Ground state of 3 logarithmic charges on the interval (−1, 1) beside 3 fixed charges

3 classical unit charges move on the interval (−1, 1), with the pair energy −ln|x − x′|. Each also has the energy U(x) = −(3/2) ln|x + 1| − (1/2) ln|x| − (3/2) ln|x − 1|, from a charge 3/2 fixed at −1, a charge 1/2 fixed at 0 and a charge 3/2 fixed at 1. Find the lowest energy E₀, and how many charges lie on each side of 0.

Bounds, including the cost of any other n, are rounded outwards (lower ones down, upper ones up). Gaps come from the printed bounds.

With the order fixed, and the number n of charges left of 0, every term is convex, so the energy lies above its tangent plane and a stationary point is that sector's minimum. Following Stieltjes, let y = Π(x − x_i). The force on x_i from the other mobile charges is y″/(2y′), and must equal U′ = −(3/2)/(x + 1) − (1/2)/x − (3/2)/(x − 1). So (x³ − x)y″ + (7x² − 1)y′ vanishes at all 3 zeros of y, and is a multiple of y. The leading power fixes the factor as 27x + λ, with λ still free.

Moving 27xy to the left leaves a tridiagonal eigenvalue problem for λ:
1 ↦ −27x
x ↦ −20x² − 1
x² ↦ −11x³ − 4x
x³ ↦ −9x²
The leading minors of λ minus this matrix, by the three-term recursion, are
λ
λ² − 27
λ³ − 107λ
λ⁴ − 206λ² + 2673

The last has 4 real roots. Each gives a y with a different n, as isolating its zeros in interval arithmetic shows, so every sector is covered. Σx and E use the unrounded zeros.
λ | Σx | zeros | n | E, at least
−13.859 | −1.26 | −0.75, −0.411, −0.099 | 3 | 5.9528
−3.73 | −0.339 | −0.683, −0.254, 0.598 | 2 | 3.598024
3.73 | 0.339 | −0.598, 0.254, 0.683 | 1 | 3.598024
13.859 | 1.26 | 0.099, 0.411, 0.75 | 0 | 5.9528
Each sector attains its E, so 3.598024 ≤ E₀ ≤ 3.598025, with n = 1 or 2. Any other n costs at least 2.3 more. For n = 2, y ≈ x³ + 0.3391x² − 0.3867x − 0.1037.

Cluster bounds, for comparison. Averaging over all subsets of m charges, E is 6/(m(m − 1)) times the mean energy of a subset in the weaker field tU, with t = (m − 1)/2. The same equation gives a subset's minimum. The last column is the gap per pair, relative to the unit coupling.
m | t | best positions | minimum | factor | lower bound | gap
2 | 1/2 | −0.577, 0.577 | 0.73901 | 3 | 2.217 | 46%